The one-dimensional soft-Coulomb model of [H–He–H–H–H]²⁺

Four electrons on a continuous line repel by w(r) = 1/√(r² + 0.25), in atomic units. Fixed nuclei of charges 1, 2, 1, 1 and 1 at x = −3, −1.5, 0, 1.5 and 3 attract each with v(x) = −1/√((x + 3)² + 0.25) − 2/√((x + 1.5)² + 0.25) − 1/√(x² + 0.25) − 1/√((x − 1.5)² + 0.25) − 1/√((x − 3)² + 0.25). E is the lowest singlet, and E′ the lowest triplet. Nuclear repulsion is not included.

Bounds, including those on v and orbital energies, are rounded outwards (lower ones down, upper ones up). Gaps come from the printed numbers.

Cutting the line at ±8 with Neumann conditions can only lower E, and v ≥ −0.827 outside. With one, two, three or four electrons out there, their repulsion dropped and the rest bounded as below, the energy is at least −11.025 − 0.827 = −11.852, −8.263 − 2 × 0.827 = −9.917, −4.691 − 3 × 0.827 = −7.172 or −4 × 0.827 = −3.308. So a lower bound for |x| < 8 holds on the whole line, up to −11.852.

At the nuclei, v(−3) = −2 − 2/√2.5 − 1/√9.25 − 1/√20.5 − 1/√36.25 = −3.981, v(−1.5) = −1/√2.5 − 4 − 1/√2.5 − 1/√9.25 − 1/√20.5 = −5.815, v(0) = −1/√9.25 − 2/√2.5 − 2 − 1/√2.5 − 1/√9.25 = −4.555, v(1.5) = −1/√20.5 − 2/√9.25 − 1/√2.5 − 2 − 1/√2.5 = −4.143 and v(3) = −1/√36.25 − 2/√20.5 − 1/√9.25 − 1/√2.5 − 2 = −3.569. Inside the cuts, orbitals 1 to 5 have energies of at least −4.691, −3.792, −3.287, −2.836, −2.306. Dropping w gives E ≥ −2 × 4.691 − 2 × 3.792 = −16.966.

A preliminary trial state gives E ≤ −12.97. Bazley's inequality w ≥ P[P(w + c)⁻¹P]⁻¹P − c holds for any projection P and shift c > 0. If P keeps the orbital products with energy under the cutoff −12.97 + 6c, all others stay at or above −12.97, and a finite matrix gives the bound. Projected singly, the pairs in the orbitals (1,1,2,2), even or odd under exchange, would trade means for harmonic means:
pair | number | ⟨w⟩ | 1/⟨1/(w + 0.2)⟩ − 0.2
(1,1) even | 1 | 1.263 | 1.072
(1,2) odd | 3 | 0.709 − 0.149 ≈ 0.560 | 0.487
(1,2) even | 1 | 0.709 + 0.149 ≈ 0.858 | 0.639
(2,2) even | 1 | 0.914 | 0.654
First order is about −16.966 + 1.263 + 3 × 0.560 + 0.858 + 0.914 ≈ −12.251. The cutoff −11.77 keeps 138 singlets and gives −13.027. The best trial state's main configurations in the first eight orbitals have these uncertified weights.
orbitals | energy | in that matrix's lowest state | in the best trial state
(1,1,2,2) | −2 × 4.691 − 2 × 3.792 = −16.966 | 0.4600 | 0.4489
(1,1,2,3) | −2 × 4.691 − 3.792 − 3.287 = −16.461 | 0.2386 | 0.2352
(1,1,2,4) | −2 × 4.691 − 3.792 − 2.836 = −16.010 | 0.1799 | 0.1807
(1,2,2,3) | −4.691 − 2 × 3.792 − 3.287 = −15.562 | 0.0377 | 0.0380
(1,1,2,5) | −2 × 4.691 − 3.792 − 2.306 = −15.480 | 0.0189 | 0.0188
(1,2,3,4) | −4.691 − 3.792 − 3.287 − 2.836 = −14.606 | 0.0110 | 0.0126
(1,2,3,3) | −4.691 − 3.792 − 2 × 3.287 = −15.057 | 0.0089 | 0.0100
all others | – | 0.0450 | 0.0558

Rayleigh–Ritz with walls at ±8 gives upper bounds, and gaps are relative to w's effect, 3.98.
c | cutoff | Neumann states | lower | upper | gap | time
0.2 | −11.77 | 138 | −13.027 | −12.973 | 1.4% | 70 ms
0.5 | −9.97 | 392 | −13.003 | −12.978 | 0.63% | 0.17 s
1 | −6.97 | 1477 | −12.9902 | −12.9816 | 0.22% | 1.1 s
So −12.9902 ≤ E ≤ −12.9816. Removing electrons in turn (the least spin is lowest, by Lieb–Mattis) leaves [H–He–H–H–H]³⁺ in [−11.0219, −11.0167], costing 1.9597 to 1.9735, then [H–He–H–H–H]⁴⁺ in [−8.26209, −8.26207], costing 2.75461 to 2.75983, then [H–He–H–H–H]⁵⁺ in [−4.69035, −4.69034], costing 3.57172 to 3.57175.

The same method encloses the other state.
state | bound without w (inside the cuts) | main orbitals and weight | lower | upper | minus E
lowest triplet | −16.461 | (1,1,2,3), 63% | −12.814 | −12.798 | [0.1676, 0.1922]

Moving the five nuclei gives:
spacings | nuclear repulsion | that plus E | E′ − E (≥ 0 by Lieb–Mattis)
0.5, 0.5, 0.5, 0.5 | 6w(0.5) + 4w(1) + 3w(1.5) + w(2) = 14.4454 | [−4.836, −4.813] | [0.963, 1.008]
1, 1, 1, 1 | 6w(1) + 4w(2) + 3w(3) + w(4) = 8.5413 | [−6.953, −6.931] | [0.434, 0.480]
1.5, 1.5, 1.5, 1.5 | 6w(1.5) + 4w(3) + 3w(4.5) + w(6) = 5.93861 | [−7.0516, −7.0429] | [0.1676, 0.1922]
2, 2, 2, 2 | 6w(2) + 4w(4) + 3w(6) + w(8) = 4.5257 | [−6.875, −6.840] | [0.036, 0.107]
3, 3, 3, 3 | 6w(3) + 4w(6) + 3w(9) + w(12) = 3.0532 | [−6.565, −6.508] | [0, 0.067]
So along this path the total has a local minimum between (1, 1, 1, 1) and (2, 2, 2, 2).